Making a bootstrap see the offset charge of a loop of three Josephson junctions

Superconducting islands 1 and 2 and the ground, 0, are joined by the junctions 1–0, 1–2 and 2–0 (two pairs at a time). A junction of the default area, 1, has capacitance C and Josephson energy 1, in units of e²/2C. A further capacitance C joins 1–2. H = 4(n − g)ᵀc⁻¹(n − g) + V, where c is the capacitance matrix in units of C, nⱼ = −i ∂/∂φⱼ counts Cooper pairs, with no cut-off, the offset charges are g = (0.25, 0.5), and
  V = −cos φ₁ − cos(φ₁ − φ₂) − cos 2φ₂.
Bound the ground energy E₀.

Bounds, including those on the charging energy, ε and the shift, are rounded outwards (lower ones down, upper ones up). Gaps and percentages come from the printed numbers.

Here c = [3, −2; −2, 3], so the charging energy at g = 0 is 2.4n₁² + 3.2n₁n₂ + 2.4n₂². With the offsets it is 2.4n₁² + 3.2n₁n₂ + 2.4n₂² − 2.8n₁ − 3.2n₂ + 1.15. With uⱼ = exp(iφⱼ), n − g has the same commutators as n, so squares alone can't prove more than the ground energy at g = 0. But charges are integers, which makes each of these products P nonnegative:
  n₁(n₁ − 1), n₂(n₂ − 1), (n₁ + n₂)(n₁ + n₂ − 1), (n₁ − n₂)(n₁ − n₂ + 1)

Subtracting
  0.3n₂(n₂ − 1) + 0.2(n₁ + n₂)(n₁ + n₂ − 1)
leaves the charging energy 2.2n₁² + 2.8n₁n₂ + 1.9n₂² − 2.6n₁ − 2.7n₂ + 1.15, which is at least 0.111 for all real n. Its offset can only raise the energy, so E₀ ≥ 0.111 + min ε, where ε is the local energy of any exp F under 2.2n₁² + 2.8n₁n₂ + 1.9n₂² + V. Take
  F = 0.28 cos φ₁ + 0.49 cos(φ₁ − φ₂) + 0.12 cos 2φ₂
  ∂₁F = −0.28 sin φ₁ − 0.49 sin(φ₁ − φ₂)
  ∂₂F = 0.49 sin(φ₁ − φ₂) − 0.24 sin 2φ₂
  ε = −0.297025 − 0.384 cos φ₁ − 0.10976 cos φ₂ + 0.08624 cos 2φ₁ − 0.0588 cos(φ₁ + φ₂) − 0.363 cos(φ₁ − φ₂) − 0.088 cos 2φ₂ + 0.10976 cos(2φ₁ − φ₂) + 0.09408 cos(φ₁ + 2φ₂) − 0.09408 cos(φ₁ − 2φ₂) + 0.156065 cos(2φ₁ − 2φ₂) + 0.0588 cos(φ₁ − 3φ₂) + 0.05472 cos 4φ₂
A sum of squares proves ε ≥ −1.04, so E₀ ≥ −0.929. On the charge states (−1, 1), (0, 0), (0, 1), (1, 0), (1, 1),
  H = [2.35, −0.5, −0.5, 0, 0; −0.5, 1.15, 0, −0.5, 0; −0.5, 0, 0.35, −0.5, −0.5; 0, −0.5, −0.5, 0.75, 0; 0, 0, −0.5, 0, 3.15],
and the vector (0.27, 0.36, 1, 0.71, 0.15) gives E₀ ≤ −0.21.

Level L imposes ⟨O†O⟩ ≥ 0 on products of up to L of V's exponentials, or up to L − 1 and one charge, and ⟨O†PO⟩ ≥ 0 on products of up to L − 1. The duals are checked exactly. The gap is the distance to the best upper bound, relative to the shift E₀(g) − E₀(0) ≈ 0.152.

L | free moments | lower bound without P | with P | gap | seconds
1 | 23 | −0.98 | −0.96 | 3.8 | 0.03
2 | 138 | −0.5520 | −0.4173 | 0.18 | 0.6

A trial state with all |nⱼ| ≤ 15 gives E₀ ≤ −0.390. At g = 0, the last bound without P and a similar trial state put E₀(0) in [−0.5520, −0.5420], so the shift lies in [0.1247, 0.1620]. At level 2 the heaviest term with P is about 0.58 O†PO, with P = (n₁ + n₂)(n₁ + n₂ − 1) and O ≈ 1 − 0.2u₁ + 0.4u₁u₂⁻¹ − 0.1u₂⁻² − 0.2u₁⁻¹u₂, rounded to tenths and without any smaller terms.

kept at level 2 (selected cases) | lower bound | part of the full gain
no P | −0.5520 | 0%
only ⟨P⟩ ≥ 0 | −0.5334 | 13.8%
only single islands' P | −0.4779 | 55.0%
only P = n₁(n₁ − 1) | −0.5264 | 19.0%
only P = n₂(n₂ − 1) | −0.4802 | 53.3%
only P = (n₁ + n₂)(n₁ + n₂ − 1) | −0.4800 | 53.5%
everything | −0.4173 | 100%

The last optimum without P has ⟨n⟩ = g, and its least ⟨P⟩ is ⟨(n₁ + n₂)(n₁ + n₂ − 1)⟩ = −0.071, which no integer charge allows.

As the first offset varies:

g₁ | E₀, from level 2 and a trial state
0 | [−0.363, −0.303]
0.1 | [−0.371, −0.323]
0.2 | [−0.400, −0.367]
0.3 | [−0.435, −0.411]
0.4 | [−0.460, −0.441]